Branching on symmetry in a 2-RDM bound: the out-of-plane π and unpaired electrons of the radical S=C=C=[C]Cl with its S–C2 bond stretched to 2.45 Å

The radical C₃ClS (SMILES S=C=C=[C]Cl, with its heavy atoms numbered from the left), with its S–C2 bond stretched from 1.56 to 2.45 Å. It lies in the xy plane. Bond lengths in Å: C2–C3 1.29; C3–C4 1.25. We keep 7 electrons in 6 localized ROHF/6-31G orbitals of the doublet, and freeze the other 44. Filled in the mean field: 1 = pz(Cl), 2 = πz(C2–C3–C4), 3 = pz(S). Half filled: 4 = p(C2) − sp(C4). Empty: 5 = pz(C2), 6 = πz*(C3–C4).

H = Σ h_pq E_pq + ½ Σ (pq|rs)(E_pq E_rs − δ_qr E_ps), where E_pq = a_p†a_q + b_p†b_q, and a and b annihilate up and down electrons. Our bounds are for this finite model, defined by these rounded integrals, with h_pq = h_qp, (pq|rs) = (qp|rs) = (rs|pq) and all others zero. Repulsion integrals under 5 were replaced by their mean field. All energies are in millihartree.
h11 = −1923, h22 = −1994, h33 = −1379, h44 = −1856, h55 = −1469, h66 = −1725, h12 = −77, h13 = 5, h15 = 3, h16 = 63, h23 = 12, h25 = 80, h26 = 75, h35 = −40, h36 = −28, h56 = −141
(11|11) = 510, (11|22) = 214, (11|33) = 84, (11|44) = 252, (11|55) = 147, (11|66) = 281, (22|22) = 446, (22|33) = 137, (22|44) = 346, (22|55) = 347, (22|66) = 440, (33|33) = 454, (33|44) = 135, (33|55) = 205, (33|66) = 118, (44|44) = 416, (44|55) = 299, (44|66) = 395, (55|55) = 552, (55|66) = 279, (66|66) = 511
(12|12) = 7, (15|15) = 5, (16|16) = 29, (24|24) = 10, (25|25) = 66, (26|26) = 117, (35|35) = 11, (45|45) = 8, (46|46) = 20, (56|56) = 18
(11|12) = 13, (11|15) = 30, (11|16) = 59, (11|23) = −6, (11|25) = −29, (11|26) = −49, (11|35) = 8, (11|36) = 9, (11|56) = 17, (22|15) = −7, (22|16) = −49, (22|23) = −5, (22|25) = −53, (22|26) = 36, (22|35) = 24, (22|36) = 9, (22|56) = −28, (33|12) = −5, (33|15) = −9, (33|16) = −8, (33|25) = 25, (33|26) = 16, (33|35) = −37, (33|36) = −13, (44|12) = 13, (44|15) = −6, (44|16) = −34, (44|23) = −5, (44|25) = −20, (44|26) = −50, (44|35) = 20, (44|36) = 11, (44|56) = 7, (55|12) = −21, (55|15) = −30, (55|16) = −28, (55|23) = 12, (55|25) = 82, (55|26) = 68, (55|35) = 40, (55|56) = −25, (66|12) = 16, (66|16) = −51, (66|23) = −11, (66|25) = −76, (66|26) = −40, (66|35) = 19, (66|36) = 15, (66|56) = −7
(12|25) = −7, (12|26) = −26, (12|56) = 8, (15|16) = 8, (15|25) = −11, (16|25) = 9, (23|25) = 8, (23|26) = 5, (24|46) = −11, (25|35) = 7, (25|56) = 9, (26|36) = −7, (26|56) = −40

We want a narrow window on the energy E of the lowest doublet. Does symmetry help more than further positivity conditions? The variational 2-RDM (two-electron reduced density matrix) lower bound, or bootstrap, is a semidefinite program. Its unknowns are the one- and two-body moments (expectation values), and it minimizes ⟨H⟩ under conditions that the true state meets. The moments that it finds, the minimizer, need not be those of any state. They can be taken real, and averaged over spin rotations and the changes of orbitals' signs that leave H unchanged. For an open shell, averaging over rotations makes the program smaller but the bound weaker. We start with the sum rules ⟨N⟩ = 7, ⟨E_pq N⟩ = 7⟨E_pq⟩ and ⟨S²⟩ = ¾, and with ⟨O†O⟩ ≥ 0 for every O that removes two electrons (the P condition), adds two (Q) or moves one (G). Our plan from the start is to branch on a symmetry. In the first step we compare that with some cheap conditions, and then we set a target for the gap. At each later step we try further conditions, going on to larger ones, up to a limit, if none gains much. We shortlist them by their results, and from that list keep the cheapest that meets the target, or else the cheapest that gains at least nine tenths as much as the best.

For orbital 1, say, α1 = a1†a1, β1 = b1†b1, α1′ = 1 − α1, n1 = E11, m1 = 2 − n1, q1 = n1 − 1, S1 is its spin, and z1, s1 and d1 project on zero, single and double occupation. A configuration lists the number of electrons in each orbital. The upper bound comes from a trial state, here the lowest doublet eigenvector, at −7881.063. Its main configurations, with their weights rounded down, are 222100 96.2%, 202102 2.1%, 202120 0.50%, 212101 0.49%, 202111 0.28%, 212110 0.07%. Numbers are computed in floating point unless they are called proved. Proved bounds are rounded outwards. Unproved energies and gains can be off by 1 in their last digit, as we round them so that they add up. Working uses the printed numbers, an expectation value given without working uses the unrounded moments, and a 0 may be a small number rounded.

Step 1. P, Q and G give −7884.370, which leaves a gap of 3.307. We show a few of the moments, rounded, in units of 10⁻⁴. We mostly pick ones that differ a lot from the trial state's, or that a test below depends on.
moment | meaning | trial state | minimizer
n5 | electrons in pz(C2) | 164 | 416
q4 | excess electrons in orbital 4 | 0 | −326
s4 | orbital 4 singly occupied | 10000 | 9671
m2n5 | holes in πz(C2–C3–C4) times electrons in pz(C2) | 286 | 500
m2n6 | holes in πz(C2–C3–C4) times electrons in πz*(C3–C4) | 982 | 1170
E62 | an electron from πz(C2–C3–C4) to πz*(C3–C4) | −428 | −439
E65 | an electron from pz(C2) to πz*(C3–C4) | 184 | 303
Against the trial state, the minimizer changes the terms of H that move no electrons by +11.81. Among the others, it saves most on moving an electron from pz(C2) to πz*(C3–C4) (−4.14), then an electron from πz(C2–C3–C4) to πz*(C3–C4) (−4.04), then a pair from πz(C2–C3–C4) to pz(C2) (−2.19).

To find the numbered tests, we scan thousands of simple inequalities at the minimizer, and pick a few that it breaks, favouring short ones with a large estimated gain.

(1) An odd number of electrons in πz(C2–C3–C4), pz(C2) and πz*(C3–C4) leaves a net spin. With Y = m2 − n5 − n6 + 1 and T = S2 + S5 + S6, Y + 2Tz is odd, so its square is at least 1, and averaging over rotations gives 3Y² + 4T² ≥ 3.
⟨Y²⟩ = ⟨1 + 3 m2 − n5 − n6 + 2 z2 + 2 d5 + 2 d6 − 2 m2n5 − 2 m2n6 + 2 n5n6⟩ = 10000 + 3(708) − 416 − 708 + 2(339) + 2(109) + 2(262) − 2(500) − 2(1170) + 2(260) = 9600
⟨T²⟩ = ⟨¾ s2 + ¾ s5 + ¾ s6 + 2 S2·S5 + 2 S2·S6 + 2 S5·S6⟩ = ¾(30) + ¾(198) + ¾(185) + 2(−16) + 2(−13) + 2(−41) ≈ 170
⟨3Y² + 4T² − 3⟩ = 3(9600) + 4(170) − 30000 = −520, which is impossible. The trial state gives 355.

Erdahl's T2 condition is ⟨O†O + OO†⟩ ≥ 0 for any sum O of products of a creator followed by two annihilators. The three-body terms cancel. Braces limit O to some orbitals. Three sets in braces give the orbitals for each of O's three factors. Doublet or quartet limits O to that spin. We can ask that a few orbitals have a positive reduced density matrix, with only the electron numbers and spins that the other orbitals can complete. Its higher moments are new unknowns, shared with any other condition on those orbitals.
A condition's cost is its number of Lagrange multipliers: one for an equation or inequality, and r(r + 1)/2 for each spin block with r rows, which makes 2034 for P, Q and G. Its least eigenvalue is that of its matrix at the current minimizer, in the moments' units, with a row for each distinct product of operators. Its gain is the rise in the bound when we add it and solve again. A density matrix has a row for each allowed state. Higher moments are chosen to make the least eigenvalue as large as possible, even where kept conditions share them.
To search for good orbitals for a type of condition, we estimate the gains of many choices, solve with up to three of the most promising, and list the best. Other candidates may just take the orbitals of a numbered test. In all we solve with 9 conditions, and list 4.
condition | cost | least eigenvalue | gain
(1) for every choice of orbitals | 20 | – | 0.176
density matrix of {2,5,6} | 104 | −5.2 | 1.916
quartet T2 on {2,4,5,6} | 300 | −58 | 1.275
T2 on {2,6}†{4,5}{2,5,6} | 308 | −136 | 0.962

Now consider symmetry. Every term of H changes the number of electrons in {4} by an even amount, so an eigenstate can be taken to have a definite parity there, which is that of the number of singly occupied orbitals.
{4} is odd in the trial state, which requires −1 + s4 = 0. The minimizer has ⟨−1 + s4⟩ = −10000 + 9671 = −329, which shows that it mixes in the other parity.

We can add the density matrix of such a set with both parities, or branch: solve once with only its even states and once with only its odd ones, and take the lower of the two bounds.
orbitals | both parities | even | odd | gain
{4} | −7884.370 | −7844.895 | −7882.955 | 1.415
As planned, we branch on {4}, which gains less than the best of the conditions above, even though we put a low cap on their cost. Adding all of T1 instead, as defined below, would gain 2.720 at a cost of 2695. The even branch is already above the trial state, so only the odd one needs more work, and its gap is 1.892. We set a target of 0.4. From now on, a density matrix keeps only the states that can occur in that branch.

Step 2.
moment | meaning | trial state | minimizer
d6 | πz*(C3–C4) doubly occupied | 224 | 246
S3·S4 | spin correlation of pz(S) and orbital 4 | −1 | −69
S4·S6 | spin correlation of orbital 4 and πz*(C3–C4) | 0 | 87
E62 | an electron from πz(C2–C3–C4) to πz*(C3–C4) | −428 | −414
E42E64 | electrons from πz(C2–C3–C4) to orbital 4 and from orbital 4 to πz*(C3–C4) | 1072 | 1423

(2) This tests the amplitude for moving an electron from πz(C2–C3–C4) to πz*(C3–C4) with the T2 operators u = b6†b4a6, v = a2†a4a6 and w = b6†b2a4, writing (u,v) for ⟨u†v + vu†⟩.
(u,u) = ⟨β4α6β6′ + β4′α6′β6⟩ = ⟨½ n6 − d6 − ⅔ S4·S6⟩ = ½(567) − 246 − ⅔(87) = −20.5, which is already impossible
(v,v) = ⟨α2′α4α6 + α2α4′α6′⟩ = ⟨½ − ¼ m2 − ½ q4 − ¼ n6 + ¼ m2q4 + ¼ m2n6 + ¼ q4n6 − ⅓ S2·S4 − ⅓ S2·S6 + ⅓ S4·S6⟩ = 5000 − ¼(661) − ½(0) − ¼(567) + ¼(0) + ¼(1055) + ¼(0) − ⅓(−22) − ⅓(0) + ⅓(87) ≈ 4993
(w,w) = ⟨β2α4β6′ + β2′α4′β6⟩ = ⟨½ − ¼ m2 + ½ q4 − ¼ n6 − ¼ m2q4 + ¼ m2n6 − ¼ q4n6 − ⅓ S2·S4 − ⅓ S2·S6 + ⅓ S4·S6⟩ = 5000 − ¼(661) + ½(0) − ¼(567) − ¼(0) + ¼(1055) − ¼(0) − ⅓(−22) − ⅓(0) + ⅓(87) ≈ 4993
(u,v) = ⟨a4†b6†b4a2⟩ = ⟨⅙ E62 + ⅙ E62q4 + ⅓ E42E64⟩ = ⅙(−414) + ⅙(0) + ⅓(1423) ≈ 405
(u,w) = ⟨a6†b4†b2a4⟩ = ⟨⅙ E62 + ⅙ E62q4 + ⅓ E42E64⟩ = ⅙(−414) + ⅙(0) + ⅓(1423) ≈ 405
(v,w) = ⟨−a6†b6†b2a2⟩ = ⟨−½ E62²⟩ = −½(−2931) = 1465.5
For O = 15u − v − w, (O,O) = 225(−20.5) + 4993 + 4993 − 30(405) − 30(405) + 2(1465.5) = −15995.5, which is impossible. The trial state gives 5106. Mixing in 15995.5/21101.5 ≈ 76% of the trial state would repair it, so alone it can close at most that much of the gap.

(3) The spin of orbital 4 can couple to πz*(C3–C4) only while that holds one electron, and S4·S6 is −¾ in a singlet and ¼ in a triplet. So S4·S6 ≤ ¼ s6.
⟨¼ s6 − S4·S6⟩ = ¼(76) − 87 = −68, which is impossible. The trial state gives 21.

T1 is like T2, but for products of three annihilators. A triangle inequality says that the probabilities of an occupation pattern on three spin orbitals and of its opposite have a nonnegative sum.
We solve with 16 conditions, and list 11.
condition | cost | least eigenvalue | gain
(2) alone | 1 | – | 0.278
density matrix of {4,6} | 4 | −68 | 0.147
(3) for every choice of orbitals | 30 | – | 0.162
T1 on {2,5,6} | 37 | −24 | 0.403
quartet T1 on {1,2,3,5,6} | 55 | −4.8 | 0.039
density matrices of {2,4,6}, {3,4,6} and {4,5,6} | 75 | −25 | 0.723
density matrix of {2,5,6} | 98 | −3.0 | 0.752
T1 on {2,6}{2,5,6}{4,5,6} | 146 | −116 | 0.795
density matrix of {2,4,5,6} | 190 | −8.5 | 1.508
T2 on {2,4,6} | 423 | −142 | 0.622
all triangle inequalities | 440 | −20 | 0.057
We keep the density matrix of {2,4,5,6}, and the gap falls to 0.384.

T2′ extends T2 by letting each of its two squares add its own single annihilators, on any of the same orbitals, to O.
That meets the target. Without branching, the same addition and the density matrix of {4} with both parities would leave 0.484. For comparison, the odd branch would leave 0.329 with all of T1 at a cost of 2695, or 0.033 with all of T2′ at a cost of 30201.

For the member of the multiplet with Sz = S, which S₊ annihilates, instead of the average over rotations, P, Q and G alone would cost 5772 and leave an energy gap of 1.242.

For the conditions that we kept, the Lagrange multipliers write H as a constant plus terms with nonnegative expectation values (a sum-of-squares certificate, too long to print). Rounding them and the trial state, checking in exact arithmetic and rounding the result outwards proves that the even branch is at least −7844.895, and that −7881.447 ≤ E ≤ −7881.062.
Evaluating the certificate in the trial state shows where the remaining gap is, rounded so as to add up: 0.097 in P, 0.045 in Q, 0.095 in G and 0.147 in the density matrix of {2,4,5,6}. The other condition has under 0.001.